Raising a lower bound with T1 and T2 operators, a few at a time: 4 electrons in 4 orbitals of TiO(NH₃) with its Ti–O bond stretched to 1.90 Å

TiO(NH₃), linear at the metal, with its Ti–O bond stretched from 1.62 to 1.90 Å. We keep 4 electrons in 4 atom-centred combinations of ROHF/def2-SVP orbitals of the triplet, and freeze the other 36. They are 1 = sd(Ti→O), 2 = sp(O→Ti), 3 = d(Ti), 4 = sd(Ti).

Let a_p and b_p remove an up and a down electron from orbital p, and E_pq = a_p†a_q + b_p†b_q. Then H = Σ h_pq E_pq + ½ Σ (pq|rs) (E_pq E_rs − δ_qr E_ps) is defined by these rounded integrals, with h_pq = h_qp and (pq|rs) = (qp|rs) = (rs|pq). Any others are set to zero. That can drop small repulsion integrals, apart from their mean field, which we add to h. With that and the rounding, this H is only a model of the active space. Energies are in millihartree.
h11 = −1309, h22 = −1855, h33 = −1496, h44 = −1157, h12 = −273, h13 = 3, h14 = 239, h23 = 1, h24 = −15, h34 = 5
(11|11) = 495, (11|22) = 347, (11|33) = 521, (11|44) = 355, (22|22) = 895, (22|33) = 305, (22|44) = 249, (33|33) = 677, (33|44) = 398, (44|44) = 314
(12|12) = 14, (13|13) = 19, (14|14) = 55, (24|24) = 2, (34|34) = 18
(11|12) = 2, (11|13) = −2, (11|14) = −117, (11|24) = 15, (11|34) = −3, (22|12) = 33, (22|14) = −41, (22|24) = −6, (33|12) = −8, (33|13) = −3, (33|14) = −128, (33|24) = 21, (33|34) = −5, (44|14) = −59, (44|24) = 10, (44|34) = −2
(12|14) = 3, (13|23) = −3, (13|34) = −10, (14|24) = −7, (14|34) = 2, (23|34) = 2

E₀ is the lowest energy of this finite-basis H for 4 electrons with total spin 1. ⟨H⟩ is linear in the moments γ_pq = ⟨E_pq⟩ and Γ(pq|rs) = ⟨E_pq E_rs⟩ − δ_qr γ_ps, the spin-free one- and two-electron reduced density matrices (RDMs). As H is real, we can take the state to be real, with γ_pq = γ_qp and Γ(pq|rs) = Γ(rs|pq) = Γ(qp|sr). Minimizing ⟨H⟩ over all values of the moments that meet a chosen set of necessary conditions is a semidefinite program, and gives a lower bound (the variational 2-RDM method, or bootstrap).

Our operators are the excitations E_pq, the triplet excitations M_pq = √6 b_p†a_q, the singlet pairs S_pq = b_q a_p + b_p a_q, the triplet pairs T_pq = √6 a_q a_p, the hole pairs S† and T†, and c_p = √2 a_p and c†. The square roots only clear fractions. Averaging a state over all directions of its spin leaves γ and Γ unchanged, so we always do so, for trial states too. Then γ and Γ determine the averages of our operators' products, through ⟨a_p†a_q⟩ = γ_pq/2, ⟨a_p†b_r†b_s a_q⟩ = [2Γ(pq|rs) + Γ(ps|rq)]/6 and ⟨a_p†a_r†a_s a_q⟩ = [Γ(pq|rs) − Γ(ps|rq)]/6, and the same with a and b exchanged.

The N-representability conditions that we impose are:
- Sum rules, two for the number of electrons and one for the total spin: Σ γ_pp = 4, Σ_r Γ(pq|rr) = 3γ_pq and Σ Γ(pq|qp) = −4.
- The square O†O has ⟨O†O⟩ ≥ 0 for every real combination O of the operators in a chosen basis, so that their moment matrix ⟨A†B⟩ is positive semidefinite. It has a block for each type of operator, and the constant 1 counts as type E. Complete blocks give the P (S, T), Q (S†, T†) and G (E, M) conditions.

For a cubic operator O, the three-body terms cancel in the anticommutator {O†, O} = O†O + OO†, which we take as its square. So ⟨{O†, O}⟩ ≥ 0 is one more condition on the same moments (Erdahl). Cubic operators in the basis get blocks of their own, with entries ⟨{A†, B}⟩. The blocks Ec and Ma hold the products E_pq c_r (spin 1/2) and M_pq a_r (spin 3/2), and if complete they give the T2 condition. Sc and Ta hold S_pq c_r (spin 1/2) and T_pq a_r (spin 3/2), and give T1. Not all are independent, as S_pq c_r + S_qr c_p + S_rp c_q = 0. As in the T2′ condition, block Ec can also take linear operators L′ and L″, through ⟨(O + L′)†(O + L′) + (O + L″)(O + L″)†⟩ ≥ 0.

This H is small enough to diagonalize, so we do that first. To make a trial state, we take the main kets of the exact lowest state, and optimize and round their amplitudes. This trial state, which we don't normalize, gives an upper bound. In its kets, pq creates the singlet pair a_p†b_q† + a_q†b_p†, pp creates a_p†b_p†, and a lone p creates a_p†.
ψ = 200|22 3 4⟩ + 111|12 3 4⟩ + 36|11 3 4⟩ + 17|22 1 3⟩ − 9|44 2 3⟩ − 7|14 2 3⟩ + 3|13 2 4⟩ − 3|44 1 3⟩
Its energy is U ≈ −4240.259, and its correlation energy, counted from the determinant of its most occupied natural orbitals, is 8.2. The orbitals hold 0.40, 1.61, 1.00 and 1.00 electrons, each rounded separately. By the gap we mean U minus the lower bound, and by a gain or loss a rise or fall of the lower bound. We also use E₀ to judge our progress and decide when to stop.

We start with every linear and quadratic operator in the basis. The bound is then −4241.117.

At each step we look for single operators or small groups that would rule out the current minimizer, and shortlist them, mainly by cheap estimates that use ψ. We try each candidate by solving again, and keep the one that raises the bound most per operator. Those that we show or work through are picked afterwards: the winner, and a sample that favours large gains and violations. Choices are made before rounding, and ties or very near ties are broken arbitrarily. Gains, losses and computed bounds follow from the rounded gaps, so a very small gain or loss shows as zero. Moments, matrix entries, weights and other diagnostics are each rounded from unrounded values, so they can disagree in the last digits, or show as zero when small. Numbers are computed in floating point unless they are called proved. Proved bounds are rounded outwards, and the windows between them come from the printed numbers, as do percentages. By the minimizer we mean the optimal moments, taken near their analytic centre if they aren't unique.

The dual solution is a certificate: it writes ⟨H⟩ as the bound plus nonnegative terms, such as weighted squares. A term's slack is its value in ψ, so the slacks add up to the gap and show where the bound, or ψ, falls short. In a tight certificate, an operator's square can therefore have a large weight only if the operator nearly annihilates ψ. A certificate's split into squares isn't unique, so squares that we quote in different places can come from different splits. If a square averages to −v at the minimizer, forcing it up to zero should raise the bound by about kv²/2, where k is its stiffness. A new operator often gains more than that, since it allows other squares too. One extra solve gives the stiffness of every square: 1/k = gᵀ(∇²Φ)⁻¹g, where g is the gradient of that average with respect to the independent moments, and Φ = −μ Σ log det is the interior-point solver's barrier, summed over the blocks and scalar inequalities, at the central path's point with μ = gap/200.

Step 1. The gap is 0.858. We try 22 candidates, and show 10.
Terms with most slack, taking at most one from each block: the square of E22 + E44 + 0.6 E41 − 2.69 + … with weight 109 has 0.32; the square of M11 + 0.87 M21 − 0.52 M12 − 0.26 M22 + … with weight 64 has 0.19.
add | lowest eigenvector of the enlarged matrix | eigenvalue −v | eigenvector's square in ψ | k | kv²/2 | gain
E31c2, E31c4, E32c1 | 0.8 E31c2 − 0.6 E32c1 − 0.04 E31c4 | −0.010 | 0.0010 | 3200 | 0.16 | 0.096
E31c2, E32c1, E34c1 | 0.7 E31c2 − 0.6 E32c1 + 0.3 E34c1 | −0.010 | 0.0022 | 2900 | 0.15 | 0.098
M11a2, M12a4, M21a2, M41a4 | 0.8 M11a2 − 0.6 M21a2 − 0.06 M12a4 − 0.04 M41a4 | −0.0036 | 0.0041 | 13000 | 0.084 | 0.057
S12c3, S13c2 | 0.9 S13c2 + 0.4 S12c3 | −0.0037 | 0.0012 | 26000 | 0.18 | 0.082
S13c2, S13c4, S23c1 | 0.8 S13c2 − 0.6 S23c1 − 0.04 S13c4 | −0.010 | 0.0010 | 4700 | 0.24 | 0.107
S13c2, S23c1 | 0.8 S13c2 − 0.6 S23c1 | −0.0088 | 0.0028 | 4600 | 0.18 | 0.082
S14c2, S24c1, S44c1, S44c2 | 0.6 S14c2 + 0.6 S44c2 − 0.4 S24c1 + 0.4 S44c1 | −0.015 | 0.0001 | 2000 | 0.23 | 0.222
S33c1 | S33c1 | −0.0030 | 0 | 1300 | 0.006 | 0.005
S33c1, S33c2 | 0.9 S33c1 − 0.4 S33c2 | −0.0091 | 0 | 570 | 0.024 | 0.022
S33c1, S33c2, S33c4 | 0.8 S33c1 − 0.4 S33c2 − 0.4 S33c4 | −0.011 | 0 | 1200 | 0.073 | 0.122
We keep S14c2, S24c1, S44c1 and S44c2. To see why S14c2 and S24c1 go together, note that S14c2|12 3 4⟩ = S24c1|12 3 4⟩ and S14c2|14 2 3⟩ = 2 S24c1|12 3 4⟩. In ψ, |12 3 4⟩ and |14 2 3⟩ have amplitudes 111 and −7, so they cancel in S14c2 − 0.87 S24c1. Its square averages to 0.0023 in ψ, against 0.28 for S14c2 alone. The new certificate has S24c1 in the square of S44c2 + 0.99 S14c2 − 0.63 S24c1 + 0.28 S44c1, with weight 13, and its cross terms with S24c1 supply 16 of the coefficient 55 of Γ(14|41) in ⟨H⟩.

Step 2. The gap is 0.636. We try 22 candidates, and show 10.
(a) The minimizer has Γ(24|42) = −0.747 (−0.758 in ψ; coefficient 2 in ⟨H⟩, counting every term with this moment) and γ11 = 0.3997 (0.3964 in ψ). For A = T12a4,
⟨{A†, A}⟩ = 6 − 3γ11 − 3γ22 − 3γ44 + Γ(11|22) + Γ(11|44) − Γ(12|21) − Γ(14|41) + Γ(22|44) − Γ(24|42) = −0.0034
So O = A has ⟨{O†, O}⟩ = −0.0034, against 0.00056 in ψ.
Adding T12a4 would give the enlarged matrix the lowest eigenvalue −0.0034, whose eigenvector's square has stiffness 10000, which suggests a gain of 0.058. It gains 0.069.
(b) The minimizer has Γ(13|31) = −0.233 (−0.227 in ψ; coefficient 19 in ⟨H⟩) and Γ(12|21) = 0.349 (0.344 in ψ; coefficient 14 in ⟨H⟩). For A = E31c2 and B = E32c1,
⟨{A†, A}⟩ = 2γ33 + Γ(11|22) + 2Γ(13|31) − Γ(22|33) = 0.292
⟨{A†, B}⟩ = −γ33 + Γ(12|21) − Γ(13|31) − Γ(23|32) = 0.360, ⟨{B†, B}⟩ = 2γ33 + Γ(11|22) − Γ(11|33) + 2Γ(23|32) = 0.412
So O = A − 0.8B has ⟨{O†, O}⟩ = −0.020, against 0.0057 in ψ.
Adding E31c2 and E32c1 would give eigenvalue −0.013 and stiffness 4400, so we expect 0.37. They gain 0.241, though neither helps alone.
(c) The minimizer has Γ(13|31) = −0.233 (−0.227 in ψ; coefficient 19 in ⟨H⟩) and γ11 = 0.3997 (0.3964 in ψ). For A = S13c2 and B = S23c1,
⟨{A†, A}⟩ = 4 − 2γ11 − 2γ22 − 2γ33 + Γ(11|22) + 2Γ(11|33) + 2Γ(13|31) + Γ(22|33) = 0.292
⟨{A†, B}⟩ = −2 + γ11 + γ22 + γ33 − Γ(11|33) + Γ(12|21) − Γ(13|31) − Γ(22|33) − Γ(23|32) = 0.359, ⟨{B†, B}⟩ = 4 − 2γ11 − 2γ22 − 2γ33 + Γ(11|22) + Γ(11|33) + 2Γ(22|33) + 2Γ(23|32) = 0.413
So O = A − 0.8B has ⟨{O†, O}⟩ = −0.018, against 0.0057 in ψ.
Adding S13c2 and S23c1 would give eigenvalue −0.013 and stiffness 3600, so we expect 0.30. They gain 0.233, and separately they gain 0.000 and 0.000.
Gains from other candidates: E31c2, E31c4 and E32c1 → 0.296; S11c2 → 0.040; S11c4 → 0.023; S13c2, S13c4 and S23c1 → 0.292; S33c1 → 0.001; S33c4 → 0.003; S34c2 → 0.002.
We keep E31c2 and E32c1. Note that E31c2|12 3 4⟩ = E32c1|12 3 4⟩ and E31c2|14 2 3⟩ = E32c1|12 3 4⟩. In ψ, |12 3 4⟩ and |14 2 3⟩ have amplitudes 111 and −7, so they cancel in E31c2 − 0.94 E32c1. Its square averages to 0.0080 in ψ, against 0.30 for E31c2 alone. The new certificate has E32c1 in the square of E31c2 − 0.86 E32c1, with weight 16.

Step 3. The gap is 0.395. We try 50 candidates, and show 9.
(a) The minimizer has Γ(12|21) = 0.3455 (0.3436 in ψ; coefficient 14 in ⟨H⟩). For A = E31c2, B = E32c1 and C = E31c4,
⟨{A†, A}⟩ = 2γ33 + Γ(11|22) + 2Γ(13|31) − Γ(22|33) = 0.3011
⟨{A†, B}⟩ = −γ33 + Γ(12|21) − Γ(13|31) − Γ(23|32) = 0.3509, ⟨{B†, B}⟩ = 2γ33 + Γ(11|22) − Γ(11|33) + 2Γ(23|32) = 0.4091
⟨{A†, C}⟩ = Γ(11|24) − Γ(24|33) = 0.028, ⟨{B†, C}⟩ = Γ(12|41) − Γ(23|34) = −0.034, ⟨{C†, C}⟩ = 2γ33 + Γ(11|44) + 2Γ(13|31) − Γ(33|44) = 0.94
So O = A − 0.9B − 0.06C has ⟨{O†, O}⟩ = −0.0028, against 0.0024 in ψ.
Adding E31c4 would give eigenvalue −0.0020 and stiffness 110000, so we expect 0.22. It gains 0.055.
(b) The minimizer has γ11 = 0.3982 (0.3964 in ψ). For A = S11c2 and B = S44c1,
⟨{A†, A}⟩ = 8 − 8γ11 − 4γ22 + 4Γ(11|11) + 4Γ(11|22) = 0.0043
⟨{A†, B}⟩ = −4Γ(14|24) = −0.0116, ⟨{B†, B}⟩ = 8 − 4γ11 − 8γ44 + 4Γ(11|44) + 4Γ(44|44) = 0.0231
So O = A + 0.5B has ⟨{O†, O}⟩ = −0.0015, against 0.00016 in ψ.
Adding S11c2 would give eigenvalue −0.0030 and stiffness 10000, so we expect 0.045. It gains 0.048.
(c) The minimizer has Γ(23|34) = −0.0277 (−0.0300 in ψ; coefficient 4 in ⟨H⟩). For A = E31c2, B = E34c1 and C = E32c1,
⟨{A†, A}⟩ = 2γ33 + Γ(11|22) + 2Γ(13|31) − Γ(22|33) = 0.301
⟨{A†, B}⟩ = Γ(12|41) − Γ(23|34) = −0.0339, ⟨{B†, B}⟩ = 2γ33 − Γ(11|33) + Γ(11|44) + 2Γ(34|43) = 0.007
⟨{A†, C}⟩ = −γ33 + Γ(12|21) − Γ(13|31) − Γ(23|32) = 0.3509, ⟨{B†, C}⟩ = Γ(11|24) + 2Γ(23|34) = −0.0303, ⟨{C†, C}⟩ = 2γ33 + Γ(11|22) − Γ(11|33) + 2Γ(23|32) = 0.409
So O = A + 0.9B − 0.8C has ⟨{O†, O}⟩ = −0.010, against 0.0042 in ψ.
Adding E34c1 would give eigenvalue −0.0043 and stiffness 4000, so we expect 0.037. It gains 0.027.
Gains from other candidates: E32c4 → 0.011; S11c3, S13c2 and S22c3 → 0.027; S22c1 → 0.047; S33c4 → 0.005; S34c2 → 0.003; S44c3 → 0.001.
We keep E31c4, which takes two electrons from sd(Ti→O) and sd(Ti) and puts one into d(Ti). The new certificate has E31c4 in the square of E31c2 − 0.86 E32c1 − 0.06 E31c4, with weight 17, and its cross terms with E31c4 supply 1.7 of the coefficient 6 of Γ(12|41) in ⟨H⟩.

Step 4. The gap is 0.340. We try 47 candidates, and show 9.
Slack in each block or other part of the certificate, leaving out any that rounds to zero: E 0.042, M 0.122, S 0.098, S† 0.045, Ec 0.027, Sc 0.006.
Terms with most slack: the square of M21 + 0.87 M11 − 0.48 M12 − 0.35 M22 + … with weight 56 has 0.12; the square of S34 − 0.45 S13 + 0.24 S23 + 0.11 S14 + … with weight 30 has 0.07.
(a) The minimizer has γ11 = 0.3982 (0.3964 in ψ) and Γ(14|41) = −0.240 (−0.234 in ψ; coefficient 55 in ⟨H⟩). For A = S11c2, B = S14c2 and C = S24c1,
⟨{A†, A}⟩ = 8 − 8γ11 − 4γ22 + 4Γ(11|11) + 4Γ(11|22) = 0.0036
⟨{A†, B}⟩ = −4γ14 + 4Γ(11|14) + 2Γ(14|22) = 0.0249, ⟨{B†, B}⟩ = 4 − 2γ11 − 2γ22 − 2γ44 + Γ(11|22) + 2Γ(11|44) + 2Γ(14|41) + Γ(22|44) = 0.2692
⟨{A†, C}⟩ = 2γ14 − 2Γ(11|14) − 2Γ(12|24) − 2Γ(14|22) = 0.0363, ⟨{B†, C}⟩ = −2 + γ11 + γ22 + γ44 − Γ(11|44) + Γ(12|21) − Γ(14|41) − Γ(22|44) − Γ(24|42) = 0.3462, ⟨{C†, C}⟩ = 4 − 2γ11 − 2γ22 − 2γ44 + Γ(11|22) + Γ(11|44) + 2Γ(22|44) + 2Γ(24|42) = 0.445
So O = A + 0.9B − 0.8C has ⟨{O†, O}⟩ = −0.0053, against 0.0025 in ψ.
Adding S11c2 would give eigenvalue −0.0034 and stiffness 11000, so we expect 0.064. It gains 0.057.
(b) The minimizer has Γ(23|34) = −0.0274 (−0.0300 in ψ; coefficient 4 in ⟨H⟩). For A = E34c1, B = E31c2 and C = E32c1,
⟨{A†, A}⟩ = 2γ33 − Γ(11|33) + Γ(11|44) + 2Γ(34|43) = 0.0056
⟨{A†, B}⟩ = Γ(12|41) − Γ(23|34) = −0.0331, ⟨{B†, B}⟩ = 2γ33 + Γ(11|22) + 2Γ(13|31) − Γ(22|33) = 0.302
⟨{A†, C}⟩ = Γ(11|24) + 2Γ(23|34) = −0.0300, ⟨{B†, C}⟩ = −γ33 + Γ(12|21) − Γ(13|31) − Γ(23|32) = 0.3500, ⟨{C†, C}⟩ = 2γ33 + Γ(11|22) − Γ(11|33) + 2Γ(23|32) = 0.410
So O = A + 0.9B − 0.7C has ⟨{O†, O}⟩ = −0.0075, against 0.0037 in ψ.
Adding E34c1 would give eigenvalue −0.0038 and stiffness 3400, so we expect 0.025. It gains 0.017.
Gains from other candidates: E31c1 and E32c2 → 0.039; S22c1 → 0.049; S22c4 → 0.009; S33c1 → 0.002; S33c2 → 0.002; S33c4 → 0.003; S44c3 → 0.000.
We keep S11c2, which takes three electrons from sd(Ti→O) and sp(O→Ti).

Step 5. The gap is 0.283. We try 48 candidates, and show 8.
The minimizer has Γ(13|32) = −0.404 (−0.410 in ψ; coefficient −6 in ⟨H⟩). For A = E31c2, B = E31c1, C = E32c2 and D = E34c2,
⟨{A†, A}⟩ = 2γ33 + Γ(11|22) + 2Γ(13|31) − Γ(22|33) = 0.3041
⟨{A†, B}⟩ = Γ(11|12) − Γ(12|33) − Γ(13|32) = −0.2572, ⟨{B†, B}⟩ = γ33 + Γ(11|11) − Γ(11|33) = 0.643
⟨{A†, C}⟩ = Γ(12|22) + Γ(13|32) = 0.2565, ⟨{B†, C}⟩ = Γ(12|12) = 0.224, ⟨{C†, C}⟩ = γ33 + Γ(22|22) − Γ(22|33) = 0.645
⟨{A†, D}⟩ = 2Γ(13|34) + Γ(14|22) = −0.011, ⟨{B†, D}⟩ = Γ(12|14) = −0.004, ⟨{C†, D}⟩ = Γ(22|24) + Γ(23|34) = −0.024, ⟨{D†, D}⟩ = 2γ33 − Γ(22|33) + Γ(22|44) + 2Γ(34|43) = 0.00
So O = A + 0.6B − 0.6C − 0.2D has ⟨{O†, O}⟩ = −0.010, against 0.0045 in ψ.
Adding E31c1, E32c2 and E34c2 would give eigenvalue −0.0085 and stiffness 6900, so we expect 0.25. They gain 0.080, and separately they gain 0.006, 0.005 and 0.044.
Other candidates:
add | eigenvector | −v | in ψ | k | kv²/2 | gain
E31c1, E32c2 | 0.8 E31c2 + 0.4 E31c1 − 0.4 E32c2 − 0.2 E32c1 + … | −0.0077 | 0.0010 | 5600 | 0.17 | 0.035
E34c1 | 0.6 E31c2 + 0.6 E34c1 − 0.5 E32c1 + … | −0.0039 | 0.0010 | 3000 | 0.023 | 0.017
E34c2 | 0.7 E34c2 − 0.5 E31c2 + 0.5 E32c1 + 0.04 E31c4 | −0.0041 | 0.0010 | 8000 | 0.067 | 0.044
S11c3, S13c2, S22c3 | 0.9 S13c2 − 0.3 S11c3 + 0.3 S22c3 + 0.07 S44c2 + … | −0.0084 | 0.0034 | 3200 | 0.11 | 0.028
S11c4 | 0.6 S14c2 + 0.6 S11c2 − 0.5 S24c1 − 0.04 S11c4 + … | −0.0010 | 0.00006 | 12000 | 0.006 | 0.010
S22c1 | 0.6 S22c1 − 0.5 S14c2 + 0.3 S44c2 + 0.3 S24c1 + … | −0.0017 | 0.00022 | 6800 | 0.010 | 0.013
S33c1 | 0.7 S33c1 + 0.6 S14c2 − 0.4 S24c1 + 0.1 S11c2 + … | −0.0022 | 0.00004 | 1100 | 0.003 | 0.004
We keep E34c2, which takes two electrons from sp(O→Ti) and sd(Ti) and puts one into d(Ti).

Step 6. The gap is 0.239. We try 48 candidates, and show 9.
Terms with most slack: the square of M21 + 0.9 M11 − 0.58 M12 − 0.53 M22 + … with weight 34 has 0.06; the square of E31c2 − 0.88 E32c1 − 0.44 E34c2 − 0.06 E31c4 with weight 23 has 0.041; the square of S11 − 0.82 S14 + 0.43 S24 + 0.36 S44 + … with weight 33 has 0.033.
(a) For A = S22c1, B = S14c2 and C = S11c4,
⟨{A†, A}⟩ = 8 − 4γ11 − 8γ22 + 4Γ(11|22) + 4Γ(22|22) = 0.0170
⟨{A†, B}⟩ = 2γ24 − 2Γ(11|24) − 2Γ(12|41) − 2Γ(22|24) = 0.0601, ⟨{B†, B}⟩ = 4 − 2γ11 − 2γ22 − 2γ44 + Γ(11|22) + 2Γ(11|44) + 2Γ(14|41) + Γ(22|44) = 0.272
⟨{A†, C}⟩ = −4Γ(12|42) = −0.002, ⟨{B†, C}⟩ = 2γ12 − 2Γ(11|12) + 2Γ(14|42) = 0.49, ⟨{C†, C}⟩ = 8 − 8γ11 − 4γ44 + 4Γ(11|11) + 4Γ(11|44) = 2.57
So O = A − 0.3B + 0.06C has ⟨{O†, O}⟩ = −0.0032, against 0.00008 in ψ.
Adding S11c4 and S22c1 would give eigenvalue −0.0047 and stiffness 5500, so we expect 0.061. They gain 0.094, and separately they gain 0.022 and 0.009.
(b) The minimizer has Γ(14|41) = −0.2375 (−0.2342 in ψ; coefficient 55 in ⟨H⟩) and Γ(14|42) = −0.4183 (−0.4204 in ψ; coefficient −14 in ⟨H⟩). For A = S14c2, B = S11c4 and C = S22c4,
⟨{A†, A}⟩ = 4 − 2γ11 − 2γ22 − 2γ44 + Γ(11|22) + 2Γ(11|44) + 2Γ(14|41) + Γ(22|44) = 0.272
⟨{A†, B}⟩ = 2γ12 − 2Γ(11|12) + 2Γ(14|42) = 0.485, ⟨{B†, B}⟩ = 8 − 8γ11 − 4γ44 + 4Γ(11|11) + 4Γ(11|44) = 2.57
⟨{A†, C}⟩ = 2γ12 − 2Γ(12|22) − 2Γ(12|44) − 2Γ(14|42) = −0.485, ⟨{B†, C}⟩ = 4Γ(12|12) = 0.896, ⟨{C†, C}⟩ = 8 − 8γ22 − 4γ44 + 4Γ(22|22) + 4Γ(22|44) = 2.57
So O = A − 0.3B + 0.3C has ⟨{O†, O}⟩ = −0.0087, against 0.00060 in ψ.
Adding S11c4 and S22c4 would give eigenvalue −0.0088 and stiffness 1600, so we expect 0.062. They gain 0.055, and separately they gain 0.022 and 0.004.
(c) The minimizer has Γ(24|42) = −0.7551 (−0.7585 in ψ; coefficient 2 in ⟨H⟩) and Γ(23|42) = 0.004 (0.000 in ψ; coefficient 0 in ⟨H⟩). For A = T12a4 and B = T12a3,
⟨{A†, A}⟩ = 6 − 3γ11 − 3γ22 − 3γ44 + Γ(11|22) + Γ(11|44) − Γ(12|21) − Γ(14|41) + Γ(22|44) − Γ(24|42) = 0.0003
⟨{A†, B}⟩ = −3γ34 + Γ(11|34) − Γ(13|41) + Γ(22|34) − Γ(23|42) = −0.0059, ⟨{B†, B}⟩ = 6 − 3γ11 − 3γ22 − 3γ33 + Γ(11|22) + Γ(11|33) − Γ(12|21) − Γ(13|31) + Γ(22|33) − Γ(23|32) = 0.015
So O = A + 0.3B has ⟨{O†, O}⟩ = −0.0019, against 0.0019 in ψ.
Adding T12a3 and T12a4 would give eigenvalue −0.0017 and stiffness 680, so we expect 0.001. They gain 0.001.
Gains from other candidates: E31c1 and E32c2 → 0.036; E43c1 → 0.003; S11c4 → 0.022; S22c1 and S22c4 → 0.060; S22c4 → 0.004; S33c1 → 0.005.
We keep S11c4 and S22c1. The new certificate has S11c4 in the square of S22c1 − 0.55 S14c2 + 0.49 S44c1 + 0.22 S24c1 + 0.09 S11c4 + …, with weight 26, and its cross terms with S11c4 supply −7.1 of the coefficient −14 of Γ(14|42) in ⟨H⟩.

Step 7. The gap is 0.145. We try 51 candidates, and show 8.
Slack by part: E 0.025, M 0.018, S 0.056, S† 0.001, Ec 0.043, Sc 0.002.
(a) The minimizer has Γ(13|32) = −0.405 (−0.410 in ψ; coefficient −6 in ⟨H⟩). For A = E31c2, B = E31c1 and C = E32c2,
⟨{A†, A}⟩ = 2γ33 + Γ(11|22) + 2Γ(13|31) − Γ(22|33) = 0.302
⟨{A†, B}⟩ = Γ(11|12) − Γ(12|33) − Γ(13|32) = −0.2556, ⟨{B†, B}⟩ = γ33 + Γ(11|11) − Γ(11|33) = 0.644
⟨{A†, C}⟩ = Γ(12|22) + Γ(13|32) = 0.2553, ⟨{B†, C}⟩ = Γ(12|12) = 0.225, ⟨{C†, C}⟩ = γ33 + Γ(22|22) − Γ(22|33) = 0.647
So O = A + 0.6B − 0.6C has ⟨{O†, O}⟩ = −0.0083, against 0.0039 in ψ.
Adding E31c1 and E32c2 would give eigenvalue −0.0067 and stiffness 5000, so we expect 0.11. They gain 0.035, and separately they gain 0.001 and 0.012.
(b) The minimizer has Γ(14|41) = −0.2371 (−0.2342 in ψ; coefficient 55 in ⟨H⟩). For A = S14c2, B = S11c4 and C = S22c4,
⟨{A†, A}⟩ = 4 − 2γ11 − 2γ22 − 2γ44 + Γ(11|22) + 2Γ(11|44) + 2Γ(14|41) + Γ(22|44) = 0.2724
⟨{A†, B}⟩ = 2γ12 − 2Γ(11|12) + 2Γ(14|42) = 0.4804, ⟨{B†, B}⟩ = 8 − 8γ11 − 4γ44 + 4Γ(11|11) + 4Γ(11|44) = 2.569
⟨{A†, C}⟩ = 2γ12 − 2Γ(12|22) − 2Γ(12|44) − 2Γ(14|42) = −0.4804, ⟨{B†, C}⟩ = 4Γ(12|12) = 0.899, ⟨{C†, C}⟩ = 8 − 8γ22 − 4γ44 + 4Γ(22|22) + 4Γ(22|44) = 2.569
So O = A − 0.3B + 0.3C has ⟨{O†, O}⟩ = −0.0035, against 0.00060 in ψ.
Adding S22c4 would give eigenvalue −0.0037 and stiffness 2100, so we expect 0.014. It gains 0.033.
Gains from other candidates: E32c2 → 0.012; E32c4 → 0.012; E34c4 → 0.014; E43c1 → 0.003; S13c2 and S23c1 → 0.004; S33c4 → 0.004.
We keep S22c4, which takes three electrons from sp(O→Ti) and sd(Ti).

Step 8. The gap is 0.112. We try 51 candidates, and show 8.
add | eigenvector | −v | in ψ | k | kv²/2 | gain
E31c1, E32c2 | 0.8 E31c2 + 0.4 E31c1 − 0.4 E32c2 − 0.2 E32c1 + … | −0.0076 | 0.00090 | 5000 | 0.14 | 0.048
E31c1, E34c1 | 0.7 E34c1 − 0.5 E31c2 + 0.5 E32c1 + 0.1 E34c2 + … | −0.0017 | 0.0011 | 13000 | 0.019 | 0.015
E32c2 | 0.7 E34c2 − 0.6 E31c2 + 0.5 E32c1 + 0.04 E32c2 + … | −0.00049 | 0.00077 | 170000 | 0.020 | 0.015
E32c4 | 0.8 E31c2 − 0.6 E32c1 − 0.04 E31c4 − 0.022 E32c4 + … | −0.00036 | 0.00038 | 94000 | 0.006 | 0.008
E34c1 | 0.5 E34c1 + 0.5 E34c2 − 0.5 E31c2 + 0.5 E32c1 + … | −0.0010 | 0.00093 | 27000 | 0.014 | 0.014
E34c4 | 0.7 E31c2 − 0.6 E32c1 − 0.4 E34c2 + 0.3 E34c4 + … | −0.00038 | 0.00065 | 580000 | 0.042 | 0.015
S11c3, S13c2, S22c3 | 0.9 S13c2 − 0.3 S11c3 + 0.3 S22c3 + 0.2 S24c1 + … | −0.0089 | 0.0031 | 1900 | 0.075 | 0.035
T12a3, T12a4 | T12a4 + 0.2 T12a3 | −0.00031 | 0.0011 | 5600 | <0.001 | 0.001
We keep E31c1 and E32c2.

With 14 operators added, the bound is −4240.323 and the gap is 0.064. We stop here, because little is left to gain in this way.

To judge what completing one block would gain, we can add up kv²/2 over the negative eigenvectors that it would have at the last minimizer:
block | lowest eigenvalue | Σ kv²/2 | gain
Ec | −0.0044 | 0.047 | 0.055
Ma | −0.00033 | 0.001 | 0.000
Sc | −0.0062 | 0.017 | 0.025
Ta | −0.000039 | <0.001 | 0.000
Completing every cubic block would leave a gap of 0.008.

To see which of the first 7 choices still matter, we take each out of the final basis in turn:
operators | gain when added | loss if removed now
S14c2, S24c1, S44c1, S44c2 | 0.222 | 0.503
E31c2, E32c1 | 0.241 | 0.226
E31c4 | 0.055 | 0.055
S11c2 | 0.057 | 0.016
E34c2 | 0.044 | 0.059
S11c4, S22c1 | 0.094 | 0.136
S22c4 | 0.033 | 0.046

Call an orbital full if it holds over 1.5 electrons in ψ, empty if under 0.5, and otherwise half-full. This is what the bound loses when a whole class of operators is taken out of the basis, leaving aside the constant and any linear operators:
block | takes electrons from | puts them into | operators | loss
Ec | empty, empty | half-full | 1 | 0.033
Ec | empty, full | half-full | 2 | 0.226
Ec | empty, half-full | half-full | 1 | 0.055
Ec | full, full | half-full | 1 | 0.047
Ec | full, half-full | half-full | 1 | 0.059
Sc | empty, empty, full | – | 1 | 0.016
Sc | empty, empty, half-full | – | 1 | 0.082
Sc | empty, full, half-full | – | 2 | 0.402
Sc | empty, full, full | – | 1 | 0.086
Sc | full, full, half-full | – | 1 | 0.046
Sc | empty, half-full, half-full | – | 1 | 0.051
Sc | full, half-full, half-full | – | 1 | 0.217

A cheaper search takes the candidate with the highest score per operator at each step, without trying the others. Let −v be the lowest eigenvalue that the candidate's block would have at the minimizer, and s the average in ψ of that eigenvector's square. To offset the factors √6, we divide the violations in blocks Ma and Ta by 1.5 before comparing them. From the same start, each score picks up to 14 operators, and stops sooner if it finds no candidate that fits. These are its picks, and the gap after each:
By the violation v: S33c1 and S33c2 → 0.836; S33c4 → 0.736; S14c2 and S24c1 → 0.625; S13c2 and S23c1 → 0.403; S34c1 → 0.365; S11c3 and S22c3 → 0.338; S11c4 and S22c4 → 0.298; S22c1 → 0.195; S44c2 → 0.139.
By the relative violation v/(v + s): E23c3 → 0.854; E13c3 → 0.834; E43c3 → 0.831; S33c4 → 0.831; S33c1 → 0.793; S33c2 → 0.736; S44c2 → 0.735; S22c1 → 0.688; S24c1 → 0.662; S11c4 → 0.597; S12c4 → 0.445; S22c4 → 0.316; S44c1 → 0.293; S11c2 → 0.282.
By their product v²/(v + s): S33c1 and S33c2 → 0.836; S33c4 → 0.736; S14c2 and S24c1 → 0.625; S13c2 and S23c1 → 0.403; S34c1 → 0.365; S11c4 and S22c4 → 0.345; S22c1 → 0.233; S44c2 → 0.177; S11c3 and S22c3 → 0.139.
By the estimate kv²/2, capped at gap × v/(v + s): S12c3 and S23c1 → 0.776; S14c2 and S24c1 → 0.643; S13c4 → 0.589; S44c1 and S44c2 → 0.344; S14c3 → 0.307; S11c2 → 0.252; S11c3 and S22c3 → 0.189; S11c4 and S22c1 → 0.081; S22c4 → 0.067.
The search above left 0.064 after 14 operators.

The sum-of-squares certificate for the conditions that we chose, rounded to rational numbers and verified in exact arithmetic, proves E₀ ≥ −4240.324. These are some of its main squares:
weight | operator | slack
102 | M21 + 0.46 M11 − 0.42 M22 − 0.29 M12 + … | 0.015
45 | S12† + 0.53 S11† + 0.47 S44† + 0.31 S24† + … | 0.001
50 | S22c1 + 0.3 S44c2 + 0.25 S44c1 + 0.18 S22c4 + … | 0.0001
31 | S14c2 − 0.46 S24c1 + 0.35 S44c2 + 0.28 S44c1 + … | 0.0003
17 | E31c2 − 0.74 E32c1 − 0.37 E34c2 − 0.1 E32c2 + … | 0.023
6.1 | S44c2 − 0.93 S11c2 + 0.43 S44c1 − 0.28 S24c1 + … | <0.0001
The operator M21 − 0.5 M22 takes an electron from the antibonding combination of sd(Ti→O) and sp(O→Ti), φ1 − 0.5φ2 (where φ_p is orbital p), which holds only 0.015 electrons. So its square averages to only 0.032 in ψ, against 0.12 for M21 alone.
The operator S12† + 0.5 S11† puts an electron into the bonding combination of sp(O→Ti) and sd(Ti→O), φ2 + 0.5φ1, which already holds 1.99 electrons. So its square averages to only 0.0041 in ψ, against 0.70 for S12† alone.
Note that S22c1|22 1 3⟩ = −S22c4|22 3 4⟩. These kets have amplitudes 17 and 200 in ψ, so they cancel in S22c1 + 0.085 S22c4. Its square averages to 0.0023 in ψ, against 0.019 for S22c1 alone.

With the trial state, we have proved −4240.324 ≤ E₀ ≤ −4240.259, a window of 0.065, or 0.79% of ψ's correlation energy. Our earlier diagonalization gave E₀ ≈ −4240.268, so the lower bound is off by 0.056 and the upper by 0.009.